A massless particle in a potential that changes its power: local-energy bounds for a nonlocal operator

In the continuum in three dimensions (ħ = c = 1), H = |p| + V(r), where |p| = √(−∇²) and V = 30r³/(1 + r). Bound the lowest level E for ℓ = 0, ℓ = 1 and ℓ = 3. Gaps are relative to the kinetic energy.

Bounds are rounded outwards (lower ones down, upper ones up). Gaps come from the printed numbers.

Dividing out r^ℓ turns each sector into the radial problem in D = 3 + 2ℓ dimensions. The kernel of |p| is negative off the diagonal, so Barta's inequality survives: E ≥ inf L, with L = V + (|p|ψ)/ψ, for any positive ψ. Take ψ = z^h Q(z), with z = a²/(a² + r²), h = (D + 1)/2 and a polynomial Q. Since z^h is the Poisson kernel, |p| acts on it by a derivative in a, and further derivatives give |p|z^(h+j) = z^h Tⱼ(z)/a, with T₀ = 2hz − 1 and Tⱼ₊₁ = Tⱼ + [Tⱼ/2 − (1 − z)(hTⱼ + zTⱼ′)]/(h + j). For each number of terms, a is chosen anew and linear programs choose Q, which is rounded to integers, and interval arithmetic proves each infimum. The tables show L at a few radii, the Ritz upper bound from the same functions, and the gap between the two bounds.

For ℓ = 0, D = 3, and the recursion starts with T₀ = −1 + 4z, T₁ = −1/4 − 2z + 6z², T₂ = −1/8 − z/2 − 3z² + 8z³ and T₃ = −5/64 − z/4 − 3z²/4 − 4z³ + 10z⁴.
- a = 0.6 and Q = 1 give L = V + (−5 + 20z)/3 ≥ 4.25, tightest at r ≈ 0.34. This ψ has ⟨|p|⟩ = 5/2 and ⟨V⟩ ≈ 4.9461.
- a = 0.4 and Q = 5 − 3z give L = V + (−85 + 520z − 360z²)/(8Q) ≥ 4.39, tightest at r ≈ 0.42.
- a = 1 and Q = 4 − 16z + 17z² give L = V + (−17 + 316z − 1176z² + 1088z³)/(8Q) ≥ 4.82, tightest at r ≈ 0.38.
- a = 0.8 and Q = 15 − 86z + 158z² − 72z³ give L = V + (−305 + 6840z − 37440z² + 62080z³ − 28800z⁴)/(32Q) ≥ 4.939, tightest at r ≈ 0.096 and 0.39.
- a = 1 and Q = 208 − 2762z + 13987z² − 33283z³ + 37097z⁴ − 14173z⁵ give L ≥ 4.9751, tightest at r ≈ 0.17 and 0.45.
terms | L(0.06) | L(0.2) | L(0.4) | L(0.8) | L(2) | lower | upper | gap | lower bound's time
1 | 4.94 | 4.53 | 4.32 | 9.27 | 78.88 | 4.25 | 7.447 | 88% | 8 ms
2 | 4.80 | 5.04 | 4.41 | 8.66 | 78.32 | 4.39 | 5.478 | 30% | 0.2 s
3 | 5.24 | 5.01 | 4.83 | 5.23 | 80.66 | 4.82 | 5.155 | 9.3% | 0.2 s
4 | 4.944 | 4.949 | 4.940 | 4.971 | 80.41 | 4.939 | 5.0003 | 1.7% | 0.3 s
6 | 4.9854 | 4.9757 | 4.9760 | 4.9848 | 48.11 | 4.9751 | 4.98072 | 0.16% | 1.1 s
With up to eight terms Ritz reaches 4.97981, which leaves a gap of 0.13% of the kinetic energy, itself about 3.62.

For ℓ = 1, D = 5, and the recursion starts with T₀ = −1 + 6z, T₁ = −1/6 − 2z + 8z², T₂ = −1/16 − 3z/8 − 3z² + 10z³ and T₃ = −1/32 − 3z/20 − 3z²/5 − 4z³ + 12z⁴.
- a = 0.6 and Q = 1 give L = V + (−5 + 30z)/3 ≥ 6.6, tightest at r ≈ 0.43. This ψ has ⟨|p|⟩ = 25/6 and ⟨V⟩ ≈ 4.6024.
- a = 0.5 and Q = 5 − 3z give L = V + (−9 + 72z − 48z²)/Q ≥ 6.7, tightest at r ≈ 0.44.
- a = 1 and Q = 16 − 61z + 61z² give L = V + (−463 + 9366z − 32208z² + 29280z³)/(48Q) ≥ 7.16, tightest at r ≈ 0.43.
- a = 0.8 and Q = 19 − 114z + 215z² − 102z³ give L = V + (−410 + 11067z − 59832z² + 102320z³ − 48960z⁴)/(32Q) ≥ 7.254, tightest at r ≈ 0.46.
- a = 1 and Q = 117 − 1615z + 8384z² − 20190z³ + 22388z⁴ − 8528z⁵ give L ≥ 7.2994, tightest at r ≈ 0.12 and 0.47.
terms | L(0.08) | L(0.25) | L(0.5) | L(1) | L(2.5) | lower | upper | gap | lower bound's time
1 | 8.17 | 7.23 | 6.73 | 15.98 | 132.8 | 6.6 | 8.770 | 41% | 8 ms
2 | 7.52 | 7.25 | 6.79 | 15.79 | 132.6 | 6.7 | 7.675 | 18% | 0.1 s
3 | 7.71 | 7.36 | 7.20 | 10.22 | 134.6 | 7.16 | 7.550 | 7.3% | 0.2 s
4 | 7.272 | 7.312 | 7.261 | 8.251 | 134.5 | 7.254 | 7.3339 | 1.5% | 0.3 s
6 | 7.3010 | 7.3094 | 7.3004 | 8.035 | 133.4 | 7.2994 | 7.3113 | 0.22% | 1.5 s
With up to eight terms Ritz reaches 7.3098, which leaves a gap of 0.20% of the kinetic energy, itself about 5.31.

For ℓ = 3, D = 9, and the recursion starts with T₀ = −1 + 10z, T₁ = −1/10 − 2z + 12z², T₂ = −1/40 − z/4 − 3z² + 14z³ and T₃ = −1/112 − z/14 − 3z²/7 − 4z³ + 16z⁴.
- a = 0.6 and Q = 1 give L = V + (−5 + 50z)/3 ≥ 10.6, tightest at r ≈ 0.54. This ψ has ⟨|p|⟩ = 15/2 and ⟨V⟩ ≈ 4.3616.
- a = 1 and Q = 7 − 27z + 27z² give L = V + (−199 + 4690z − 16200z² + 15120z³)/(40Q) ≥ 11.14, tightest at r ≈ 0.49.
- a = 0.8 and Q = 22 − 141z + 281z² − 144z³ give L = V + (−3819 + 123770z − 692520z² + 1262800z³ − 645120z⁴)/(224Q) ≥ 11.17, tightest at r ≈ 0.58.
- With two terms the search removed under 15% of the error, so no bound is listed.
terms | L(0.1) | L(0.3) | L(0.6) | L(1.2) | L(3) | lower | upper | gap | lower bound's time
1 | 14.58 | 12.29 | 10.72 | 25.23 | 201.5 | 10.6 | 11.862 | 15% | 8 ms
3 | 12.05 | 11.44 | 11.24 | 25.85 | 203.2 | 11.14 | 11.548 | 5.0% | 0.3 s
4 | 11.29 | 11.50 | 11.18 | 22.27 | 203.0 | 11.17 | 11.312 | 1.7% | 0.3 s
With up to eight terms Ritz reaches 11.290, which leaves a gap of 1.5% of the kinetic energy, itself about 8.18.

The step from ℓ = 0 to ℓ = 1 is between 2.319 and 2.335.